Twelve impenetrable particles of unequal masses

Point particles of masses 1, 4, 3, 2, 3, 1, 4, 4, 4, 2, 3 and 3 keep that order in a hard box of length 1. H = −Σ(1/mᵢ)∂ᵢ², and ψ vanishes at every contact, so this is a billiard in a 12-simplex. Bound its ground energy E, in units of π².

Bounds are rounded outwards (lower ones down, upper ones up). Percentages come from the printed bounds.

Equal masses m are free fermions with E = 650/m, and adding mass lowers E, so 325/2 ≤ E ≤ 650.

Let s₀, …, s₁₂ be the gaps. Their product φ is positive, and its local energy Hφ/φ, whose minimum is a lower bound (Barta), is 2/(s₀s₁) + 1/(2s₁s₂) + 2/(3s₂s₃) + 1/(s₃s₄) + 2/(3s₄s₅) + 2/(s₅s₆) + 1/(2s₆s₇) + 1/(2s₇s₈) + 1/(2s₈s₉) + 1/(s₉s₁₀) + 2/(3s₁₀s₁₁) + 2/(3s₁₁s₁₂). Apply AM–GM with the weights (8, 2, 4, 5, 3, 7, 3, 4, 3, 5, 3, 5)/52. The resulting monomial is least at s = (8, 10, 6, 9, 8, 10, 10, 7, 7, 8, 8, 8, 5)/104, so π²E ≥ 8×52³/(5⁵·6⁶·7²¹·8⁵⁰·9¹⁵·10⁴⁰·12¹⁰·15⁵·16⁴)^(1/52), or E ≥ 170.7.

Dropping the kinetic energy of every (k + 1)-th particle turns it into a wall that may stand anywhere. A block between walls costs e/length², and by Hölder the blocks together cost at least (Σ∛e)³. Unequal blocks are triangles and tetrahedra, certified by finite elements. Their e and all cube roots are rounded down.

k | frozen particles | blocks' masses and e | cost
1 | 1, 3, 5, 7, 9, 11 | (4) 1/4; (2) 1/2; (1) 1; (4) 1/4; (2) 1/2; (3) 1/3 | (0.629 + 0.793 + 1 + 0.629 + 0.793 + 0.693)³ ≥ 93.39
1 | 2, 4, 6, 8, 10, 12 | (1) 1; (3) 1/3; (3) 1/3; (4) 1/4; (4) 1/4; (3) 1/3 | (1 + 0.693 + 0.693 + 0.629 + 0.629 + 0.693)³ ≥ 81.57
2 | 1, 4, 7, 10 | (4, 3) 1.450; (3, 1) 3.111; (4, 4) 5/4; (3, 3) 5/3 | (1.131 + 1.459 + 1.077 + 1.185)³ ≥ 114.2
2 | 2, 5, 8, 11 | (1) 1; (3, 2) 2.062; (1, 4) 2.812; (4, 2) 1.821; (3) 1/3 | (1 + 1.272 + 1.411 + 1.221 + 0.693)³ ≥ 175.3
2 | 3, 6, 9, 12 | (1, 4) 2.812; (2, 3) 2.062; (4, 4) 5/4; (2, 3) 2.062 | (1.411 + 1.272 + 1.077 + 1.272)³ ≥ 127.4
3 | 1, 5, 9 | (4, 3, 2) 4.953; (1, 4, 4) 6.327; (2, 3, 3) 5.427 | (1.704 + 1.849 + 1.757)³ ≥ 149.7
3 | 2, 6, 10 | (1) 1; (3, 2, 3) 5.325; (4, 4, 4) 7/2; (3, 3) 5/3 | (1 + 1.746 + 1.518 + 1.185)³ ≥ 161.7
3 | 3, 7, 11 | (1, 4) 2.812; (2, 3, 1) 8.346; (4, 4, 2) 4.581; (3) 1/3 | (1.411 + 2.028 + 1.660 + 0.693)³ ≥ 194.3
3 | 4, 8, 12 | (1, 4, 3) 6.896; (3, 1, 4) 6.515; (4, 2, 3) 4.873 | (1.903 + 1.867 + 1.695)³ ≥ 163.2

Each particle moves in k of its k + 1 rows, so E ≥ 93.39 + 81.57 ≥ 174.9, E ≥ (114.2 + 175.3 + 127.4)/2 ≥ 208.4 and E ≥ (149.7 + 161.7 + 194.3 + 163.2)/3 ≥ 222.9. From above, try Πsᵃ, with a power a for each gap.

gap | adjacent Σ1/m | a | Σ(1/m)/(2a − 1) | mean s
s₀ | 1 | 3/2 | 1/2 | 4/51.5 = 0.078
s₁ | 1 + 1/4 = 5/4 | 7/4 | 1/2 | 4.5/51.5 = 0.087
s₂ | 1/4 + 1/3 = 7/12 | 5/4 | 7/18 | 3.5/51.5 = 0.068
s₃ | 1/3 + 1/2 = 5/6 | 3/2 | 5/12 | 4/51.5 = 0.078
s₄ | 1/2 + 1/3 = 5/6 | 3/2 | 5/12 | 4/51.5 = 0.078
s₅ | 1/3 + 1 = 4/3 | 7/4 | 8/15 | 4.5/51.5 = 0.087
s₆ | 1 + 1/4 = 5/4 | 7/4 | 1/2 | 4.5/51.5 = 0.087
s₇ | 1/4 + 1/4 = 1/2 | 5/4 | 1/3 | 3.5/51.5 = 0.068
s₈ | 1/4 + 1/4 = 1/2 | 5/4 | 1/3 | 3.5/51.5 = 0.068
s₉ | 1/4 + 1/2 = 3/4 | 3/2 | 3/8 | 4/51.5 = 0.078
s₁₀ | 1/2 + 1/3 = 5/6 | 3/2 | 5/12 | 4/51.5 = 0.078
s₁₁ | 1/3 + 1/3 = 2/3 | 3/2 | 1/3 | 4/51.5 = 0.078
s₁₂ | 1/3 | 5/4 | 2/9 | 3.5/51.5 = 0.068

With Σ(2a + 1) = 51.5 and the fourth column's sum, Dirichlet's integral gives π²E ≤ 50.5×49.5×(1897/360)/4. A polynomial factor improves on it:

degree | terms | E ≤ | excess over 222.9 | time
0 | 1 | 333.7 | 50% | 8 ms
1 | 13 | 329.5 | 48% | 9 ms
2 | 91 | 304.7 | 37% | 20 ms
3 | 455 | 298.0 | 34% | 0.9 s

So 222.9 ≤ E ≤ 298.0, where the lower bound is that of k = 3. The last trial state has the mean gaps (0.082, 0.089, 0.070, 0.079, 0.079, 0.092, 0.090, 0.067, 0.066, 0.076, 0.078, 0.073, 0.059).